The best shape of cluster for the t–J model on the dice lattice at n = 2/3

Spin-½ electrons move on an infinite two-dimensional lattice with sites A, B and C in each cell, and the operators c are projected so that no site is doubly occupied. Each cell's bonds, with the far end's cell offset in brackets, are A–B, B–A(1,0), C–A(1,0), B–A(0,1), C–A(0,1), C–A(1,1). Coordination numbers are 6 for A, and 3 for B and C.

  H = Σ_bonds [−t T_ij + J(S_i·S_j − (1/4) n_i n_j)],

with T_ij = Σ_σ (c†_iσ c_jσ + h.c.), n_i = n_i↑ + n_i↓ and S_i the spin at i. Here t = 1 and J = 1. There are n = 2/3 electrons per site, or 2 per cell, and e is the ground-state energy per site.

Which of these clusters of six sites gives the highest lower bound on e? Sites are named by position, so B10 is site B of cell (1,0).
  (a) A00 B00 A01 B01 A10 A11
  (b) A00 B00 A01 B01 A10 B10
  (c) A01 B01 C01 B10 A11 B11
  (d) B01 C01 B10 C10 A11 B11
  (e) B00 C00 A01 C01 A10 A11
  (f) A00 B00 C00 A01 A10 A11
  (g) B01 C01 C10 A11 B11 A12
  (h) B00 C00 A01 B01 A10 B10
  (i) B00 C00 A01 B01 A10 A11

Bounds are rounded outwards (lower ones down, upper ones up). Gaps come from the printed numbers.

Averaging a ground state over the lattice's symmetries keeps its energy and gives equivalent terms equal means. The equivalent sites are B ~ C. So if a cluster operator h has the same total coefficient, for each type of term, as one cell of H − μ Σ n_i, then 3e − 2μ = ⟨h⟩, which is at least the lowest level λ of h over all sectors of particle number and Sᶻ. Each bound has its own best μ, and a cluster's means refer to a mixture of the lowest states of h with the right density. A cell has six bonds, so with the sites numbered as listed, equal weights are:
cluster | bonds | shape | weight of a bond | of a site (A, B)
(a) | 12 23 25 34 46 | tree | 6/5 | 1/4, 1
(b) | 12 23 25 34 56 | tree | 6/5 | 1/3, 2/3
(c) | 12 25 35 45 56 | tree | 6/5 | 1/2, 1/2
(d) | 15 25 35 45 56 | star | 6/5 | 1, 2/5
(e) | 13 15 23 25 26 46 | 4-ring, two dangling sites | 1 | 1/3, 2/3
(f) | 12 24 25 34 35 36 | 4-ring, two dangling sites | 1 | 1/4, 1
(g) | 14 24 26 34 45 56 | 4-ring, two dangling sites | 1 | 1/2, 1/2
(h) | 13 15 23 25 34 56 | 4-ring, two dangling sites | 1 | 1/2, 1/2
(i) | 13 15 23 25 26 34 46 | two 4-rings | 6/7 | 1/3, 2/3

Upper bounds come from trial states. Uncorrelated sites, filled at random, have energy −2/9. A Fermi sea with one fixed spin direction on each site (hardly any net spin, densities that differ by up to 0.74 on equivalent sites) gives e ≤ −0.8424. Separate strips holding 8/9 of the bonds, in matrix-product states of bond dimension 120, give e ≤ −1.0362. A gap is the distance from a lower bound to −1.0362, relative to the energy −2/9 + 1.0362 ≈ 0.8140 gained over the uncorrelated sites.

Each bound is at its best μ. N lists the particle numbers in one optimal mixture, with uncertified probabilities.
cluster | equal weights | optimized weights | gap | N | seconds
(a) | −1.7378 | −1.6128 | 71% | 3 (0.091), 4 (0.884), 5 (0.025) | 0.2
(b) | −1.6537 | −1.5936 | 68% | 3 (0.01), 4 (0.99) | 0.1
(c) | −1.5528 | −1.4565 | 52% | 3 (0.02), 4 (0.96), 5 (0.02) | 0.2
(d) | −1.3243 | −1.3243 | 35% | 4 (0.98), 5 (0.02) | <0.1
(e) | −1.6221 | −1.5072 | 58% | 3 (0.22), 4 (0.63), 5 (0.15) | 0.3
(f) | −1.5449 | −1.4975 | 57% | 3 (0.12), 4 (0.88) | 0.1
(g) | −1.5484 | −1.4565 | 52% | 4 | 0.2
(h) | −1.5449 | −1.4933 | 56% | 3 (0.086), 4 (0.828), 5 (0.086) | 0.1
(i) | −1.5112 | −1.4327 | 49% | 3 (0.30), 4 (0.40), 5 (0.30) | 0.2

Cluster (d) is best either way. More bonds do not settle it: (i) has 7, against 5 in (d). Reweighting helps (a) most, by 0.1250.

The weights of (a), at μ = 0.07, round to
  h = −3(T_12 + T_25)/2 − 1.96 T_23 − 0.83 T_34 − 0.21 T_46 + 2.55(S_1·S_2 + S_2·S_5)/2 + 2.58 S_2·S_3 + 0.96 S_3·S_4 − 0.09 S_4·S_6 − 1.2(n_1 n_2 + n_2 n_5)/2 + 0.43 n_2 n_3 − 0.4 n_3 n_4 − 0.33 n_4 n_6 − 0.12(n_1 + n_5)/2 − 0.12 n_3 + 0.17 n_6 − 0.57 n_2 + 0.43 n_4.
With 0, 1, 2, … electrons the lowest levels are about 0.00, −3.27, −4.79, −4.976, −4.979, −4.978, −4.39. The proved minimum gives e ≥ [−4.9787 + 0.07 × 2]/3 = −1.6129. A separate certificate, not shown, has less rounded coefficients, and its own minimum over all particle numbers gives −1.6128.

The weights of (i), at μ = 0.05, round to
  h = −1.87(T_13 + T_34)/2 − 1.19(T_15 + T_46)/2 − 1.08 T_23 − 1.86(T_25 + T_26)/2 + 1.91(S_1·S_3 + S_3·S_4)/2 + 0.39(S_1·S_5 + S_4·S_6)/2 + 1.82 S_2·S_3 + 1.88(S_2·S_5 + S_2·S_6)/2 − 0.94(n_1 n_3 + n_3 n_4)/2 + 0.46(n_1 n_5 + n_4 n_6)/2 − 0.08 n_2 n_3 − 0.94(n_2 n_5 + n_2 n_6)/2 + 0.36 n_3 − 0.41(n_5 + n_6)/2 − 0.43(n_1 + n_4)/2 + 0.33 n_2.
The levels are about 0.00, −2.09, −3.78, −4.399, −4.396, −4.399, −4.17. The proved minimum gives e ≥ [−4.3993 + 0.05 × 2]/3 = −1.4331. A separate certificate with less rounded coefficients gives −1.4327.

For (d) the weights, at μ = 0.14, round to
  h = −6(T_15 + T_25 + T_35 + T_45 + T_56)/5 + 6(S_1·S_5 + S_2·S_5 + S_3·S_5 + S_4·S_5 + S_5·S_6)/5 − 1.5(n_1 n_5 + n_2 n_5 + n_3 n_5 + n_4 n_5 + n_5 n_6)/5 − 0.14 n_5 − 0.28(n_1 + n_2 + n_3 + n_4 + n_6)/5.
The levels are about 0.00, −2.78, −4.208, −4.222, −4.253, −4.253, −4.02. The proved minimum gives e ≥ [−4.2528 + 0.14 × 2]/3 ≥ −1.3243.

The gap 0.2881 of (d) splits among the terms of H by the difference of their uncertified means:
term | coefficient per site | mean in the bound | in the best trial state | part of the gap
T_ij | −2 | 0.4651 | 0.3150 | 0.300
S_i·S_j | 2 | −0.0983 | −0.0957 | 0.005
n_i n_j | −0.5 | 0.3949 | 0.4297 | −0.017

Two shapes can share H, each adding its own λ. Pairing (d) with (a), (b), (c), (e), (f), (g), (h) or (i) gains nothing at this precision.

Result: −1.3243 ≤ e ≤ −1.0362, a gap of 35%. The lower bound comes from cluster (d), as worked above. The best mean-field energy found, −0.8424, is too high by 0.1938 to 0.4819.

With J tripled, the optimized bounds become (a) −2.7980, (b) −2.7802, (c) −2.7324, (d) −2.6387, (e) −2.7678, (f) −2.7216, (g) −2.6896, (h) −2.8010 and (i) −2.7571, so the lead is unchanged.